Counting the bound states of a sum of exponentials

(a) A particle in three dimensions has H = −∇² + V with V = −4e^(−r) + e^(−2r) (ħ²/2m = 1). How many levels E₀ < E₁ < … lie below the continuum among s states? Also enclose the highest of them.
(b) As in (a), with V = −4e^(−r) + 2e^(−2r).

Bounds are rounded outwards (lower ones down, upper ones up). Gaps and percentages come from the rounded numbers as printed.

(a) All levels below are those among s states. On u = rψ, with u(0) = 0, H acts as −u″ + Vu. Put z = 1 − e^(−r) ∈ (0, 1), so that z′ = 1 − z and V = −3 + 2z + z². The continuum starts at 0, which is also the min–max value of any level that doesn't exist.

The Hulthén potential V₀ = −4/z has levels eₙ = −(4 + (n + 1)²)²/(2n + 2)² while (n + 1)² < 4, and a continuum from −4. Since
  z(V − V₀ − 4) = 4 − 7z + 2z² + z³ = (1 − z)²(4 + z) ≥ 0
min–max gives E₁ ≥ −4 + 4 = 0. So there is at most one level among s states.

Take u = (1 + 2z)φ with φ = z e^(−r/2), so that u′/φ = 1/z + 5/2 − 5z. Averaging over the normalized φ², ⟨zⁿ⁺¹⟩/⟨zⁿ⟩ = (n + 3)/(n + 4), so ⟨1/z²⟩ = 3, ⟨1/z⟩ = 3/2, ⟨z⟩ = 3/4, ⟨z²⟩ = 3/5, ⟨z³⟩ = 1/2 and ⟨z⁴⟩ = 3/7. Then
  norm = ⟨1 + 4z + 4z²⟩ = 1 + 3 + 12/5 = 32/5
  kinetic = ⟨1/z² + 5/z − 15/4 − 25z + 25z²⟩ = 3 + 15/2 − 15/4 − 75/4 + 15 = 3
  potential = ⟨−3 − 10z − 3z² + 12z³ + 4z⁴⟩ = −3 − 15/2 − 9/5 + 6 + 12/7 = −321/70
and E₀ ≤ (3 − 321/70)/(32/5) = −111/448 < −0.24776. That is below 0, so the count among s states is exactly one.

For real W(r), integrating ‖u′ + Wu‖² by parts gives H = A†A + U, with A = d/dr + W and U = V + W′ − W² (it is enough to treat u that vanish near r = 0). As A†A ≥ 0, E₀ ≥ inf U, and a number lies under U if the difference can be written with no negative term. With W = a/z + b + kz, U = −(a² + a)/z² + (a − 2ab)/z − 2ak − b² + k − 3 + (−2bk − k + 2)z + (1 − k²)z², and inf U is largest near a = −1.00, b = 0.500 and k = 1.00. For W = −1/z + 1/2 + z,
  W′ = 1/z² − 1/z + 1 − z and W² = 1/z² − 1/z − 7/4 + z + z²
  U = −1/4
so E₀ ≥ −1/4 = −0.25.

So −0.25000 ≤ E₀ ≤ −0.24776, a gap of 0.90% of its binding energy. Numerically (uncertified) E₀ ≈ −0.250000. On the same scale the lower bound misses it by under 0.001%, and the upper by 0.90%.

(b) Put z = 1 − e^(−r) ∈ (0, 1), so that z′ = 1 − z and V = 2z² − 2.

The Hulthén potential V₀ = −4/z has levels eₙ = −(4 + (n + 1)²)²/(2n + 2)² while (n + 1)² < 4, and a continuum from −4. Since
  z(V − V₀ − 4) = 4 − 6z + 2z³ = (1 − z)²(4 + 2z) ≥ 0
min–max gives E₁ ≥ −4 + 4 = 0. So there is at most one level among s states.

Take u = (1 + 3z/2)φ with φ = z e^(−3r/8), so that u′/φ = 1/z + 13/8 − 57z/16. Averaging over the normalized φ², ⟨zⁿ⁺¹⟩/⟨zⁿ⟩ = 4(n + 3)/(4n + 15), so ⟨1/z²⟩ = 77/32, ⟨1/z⟩ = 11/8, ⟨z⟩ = 4/5, ⟨z²⟩ = 64/95, ⟨z³⟩ = 256/437 and ⟨z⁴⟩ = 2048/3933. Then
  norm = ⟨1 + 3z + 9z²/4⟩ = 1 + 12/5 + 144/95 = 467/95
  kinetic = ⟨1/z² + 13/(4z) − 287/64 − 741z/64 + 3249z²/256⟩ = 77/32 + 143/32 − 287/64 − 741/80 + 171/20 = 537/320
  potential = ⟨−2 − 6z − 5z²/2 + 6z³ + 9z⁴/2⟩ = −2 − 24/5 − 32/19 + 1536/437 + 1024/437 = −302/115
and E₀ ≤ (537/320 − 302/115)/(467/95) < −0.1928. That is below 0, so the count among s states is exactly one.

With W = a/z + bz, U = −(a² + a)/z² + a/z − 2ab + b − 2 − bz + (2 − b²)z², and inf U is largest near a = −0.813 and b = 1.28. For W = 19z/15 − 4/(5z),
  W′ = 4/(5z²) − 4/(5z) + 19/15 − 19z/15 and W² = 16/(25z²) − 152/75 + 361z²/225
  U = 4/(25z²) − 4/(5z) + 97/75 − 19z/15 + 89z²/225
  z²(U + 11/50) = 4/25 − 4z/5 + 227z²/150 − 19z³/15 + 89z⁴/225 = (z − 2/3)²[(89/225)(z − 499/534)² + 4649/720900] + (22/6075 − 14z/6075) ≥ 0
so E₀ ≥ −11/50 = −0.22.

So −0.2200 ≤ E₀ ≤ −0.1928, a gap of 14% of its binding energy. Numerically (uncertified) E₀ ≈ −0.19455. On the same scale the lower bound misses it by 13%, and the upper by 0.90%.